Lowest level of a quantum-well structure with 250 meV barriers

In this cross-section the outer rectangles reach to infinity. The inner columns are 6, 5 and 3 nm wide, and the inner rows, from the top, 6, 6 and 4 nm high.

  1    2    3   [4]   5
  6   [7]   8   [9]  10
 11  [12] [13] [14]  15
 16  [17] [18] [19] [20]
 21  [22]  23  [24]  25

Brackets mark the well material, with V = 0 and effective mass m = 0.045. Elsewhere V = 250 meV and m = 0.08. Bound the lowest level E of −∇·c∇ + V in the plane, where c = (38.1/m) meV·nm², and its binding energy below the continuum of the quantum wells. Then bound the probabilities of some well-occupied rectangles.

Bounds, including those on the binding energy and probabilities, are rounded outwards (lower ones down, upper ones up). Gaps, binding energies and the probabilities' ranges come from the printed bounds.

In meV and nm, c = 846.7 in the well and 476.3 outside. Motion along any one column or row costs at least that line's one-dimensional lowest level ε.

line | well widths | ε ≥
column 1, 6, 11, 16, 21 | no well | 250
column 2, 7, 12, 17, 22 | unbounded | 0
column 3, 8, 13, 18, 23 | 10 nm | 37.8
column 4, 9, 14, 19, 24 | unbounded | 0
column 5, 10, 15, 20, 25 | 4 nm | 107.4
row 1, 2, 3, 4, 5 | 3 nm | 136
row 6, 7, 8, 9, 10 | 6 nm and 3 nm | 71.2
row 11, 12, 13, 14, 15 | 14 nm | 23.4
row 16, 17, 18, 19, 20 | unbounded | 0
row 21, 22, 23, 24, 25 | 6 nm and 3 nm | 71.2

The outermost lines put the continuum's edge between 71.225 and 71.226. With ε as the potential along the other axis, and the smaller c throughout, the adiabatic bound is E ≥ 31.7 by columns and 31.6 by rows. Hard walls around a 14×10 nm rectangle give E ≤ 846.7×37π²/2450 ≤ 126.3, too high to show binding.

Hersch's method gives each shared border its own number p, and adds p∫ψ² over that border to the energy on one side and −p∫ψ² on the other, which changes nothing in total. Each rectangle then separates into intervals with these Robin coefficients at their ends (c∂ψ/∂n + pψ = 0), and E is at least the lowest rectangle's level. The table gives each interval's two coefficients and its ground state, with rounded constants and coordinates measured within the rectangle, and adds up the exact levels, each rounded down.

rectangle | x ends: ground state | y ends: ground state | level ≥
1 | (open, −214): exp(0.449x) | (−224, open): exp(−0.470y) | 250 − 96.2 − 105.4 = 48.4
2 | (214, 264): sin(0.329(6−x) + 0.54) | (−346, open): exp(−0.727y) | 250 + 51.5 − 251.4 = 50.1
3 | (−264, −254): cosh(0.601(5−x) − 1.4) | (−120, open): exp(−0.252y) | 250 − 172.3 − 30.3 = 47.4
4 | (254, 244): cos(0.413x − 0.63) | (−286, open): exp(−0.338y) | 144.2 − 96.7 = 47.5
5 | (−244, open): exp(−0.512x) | (−192, open): exp(−0.403y) | 250 − 125.1 − 77.5 = 47.4
6 | (open, −314): exp(0.659x) | (−44, 224): sin(0.105(6−y) + 0.22) | 250 − 207.1 + 5.2 = 48.1
7 | (314, 160): cos(0.263x − 0.95) | (−128, 346): sinh(0.112(6−y) + 0.28) | 58.5 − 10.7 = 47.8
8 | (−160, −98): cosh(0.386(5−x) − 0.59) | (−250, 120): cosh(0.526(6−y) + 0.52) | 250 − 71.0 − 131.6 = 47.4
9 | (98, 316): cos(0.367x − 0.31) | (−238, 286): sinh(0.279(6−y) + 1.2) | 113.8 − 66.1 = 47.7
10 | (−316, open): exp(−0.664x) | (−34, 192): sin(0.125(6−y) + 0.30) | 250 − 209.7 + 7.4 = 47.7
11 | (open, −316): exp(0.664x) | (6, 44): cos(0.124y − 0.10) | 250 − 209.7 + 7.2 = 47.5
12 | (316, −4): sin(0.182x + 0.45) | (18, 128): cos(0.153y − 0.14) | 28.0 + 19.8 = 47.8
13 | (4, 98): cos(0.143x − 0.033) | (22, 250): sin(0.189(6−y) + 0.57) | 17.2 + 30.3 = 47.5
14 | (−98, 272): sin(0.161(3−x) + 0.46) | (4, 238): sin(0.174(6−y) + 0.55) | 21.9 + 25.6 = 47.5
15 | (−272, open): exp(−0.571x) | (−144, 34): cosh(0.312(6−y) + 0.23) | 250 − 155.4 − 46.3 = 48.3
16 | (open, −316): exp(0.664x) | (44, −6): cos(0.130y − 0.62) | 250 − 209.7 + 8.0 = 48.3
17 | (316, 2): sin(0.187x + 0.46) | (110, −18): cos(0.146y − 0.73) | 29.4 + 17.9 = 47.3
18 | (−2, 84): cos(0.128x + 0.018) | (226, −22): cos(0.200y − 0.93) | 13.8 + 33.7 = 47.5
19 | (−84, 168): sin(0.110(3−x) + 0.51) | (212, −4): cos(0.212y − 0.87) | 10.3 + 37.9 = 48.2
20 | (−168, open): exp(−0.198x) | (236, 144): cos(0.309y − 0.73) | −33.4 + 80.9 = 47.5
21 | (open, −306): exp(0.643x) | (open, −44): exp(0.0924y) | 250 − 196.7 − 4.1 = 49.2
22 | (306, 192): cos(0.271x − 0.93) | (open, −110): exp(0.130y) | 62.0 − 14.3 = 47.7
23 | (−192, −136): cosh(0.447(5−x) − 0.76) | (open, −226): exp(0.475y) | 250 − 95.3 − 107.3 = 47.4
24 | (136, 200): cos(0.345x − 0.44) | (open, −212): exp(0.250y) | 100.8 − 53.1 = 47.7
25 | (−200, open): exp(−0.420x) | (open, −236): exp(0.496y) | 250 − 84.0 − 117.0 = 49.0

Hence E ≥ 47.3, set by rectangle 17. Subdividing tightens this. Each row below uses the optimal p on its grid for the lower bound, and Rayleigh–Ritz with piecewise biquadratic functions for the upper one. Those end in exponential tails.

parts per inner side | per open side | numbers p | lower | upper | gap/binding | time
1 | 1 | 40 | 47.73 | 52.48 | 21% | 10 ms
2 | 2 | 180 | 48.66 | 49.50 | 3.8% | 20 ms
4 | 4 | 760 | 48.98 | 49.16 | 0.81% | 70 ms
8 | 8 | 3120 | 49.085 | 49.127 | 0.19% | 0.3 s
16 | 17 | 13284 | 49.114 | 49.125 | 0.050% | 1.9 s

It binds by 22.100 to 22.112 meV (the table divides by the first), where the adiabatic bound allows 39.6 and the certificate 24.0.

Add a potential ±v where the ground state has probability P. As a trial state it gives E(±v) ≤ E ± vP, so with E ≤ 49.125, Hersch's lower bounds on E(+v) and E(−v) confine P.

place | v | E(+v) ≥ | E(−v) ≥ | proved range of P | best trial state
13 | 5 | 50.136 | 47.990 | 20.2% to 22.7% | 21.4%
12 | 5 | 50.100 | 48.012 | 19.5% to 22.3% | 20.9%
17 | 5 | 49.735 | 48.404 | 12.2% to 14.5% | 13.3%
18 | 5 | 49.730 | 48.417 | 12.1% to 14.2% | 13.1%
the barrier | 5 | 49.414 | 48.750 | 5.7% to 7.5% | 6.7%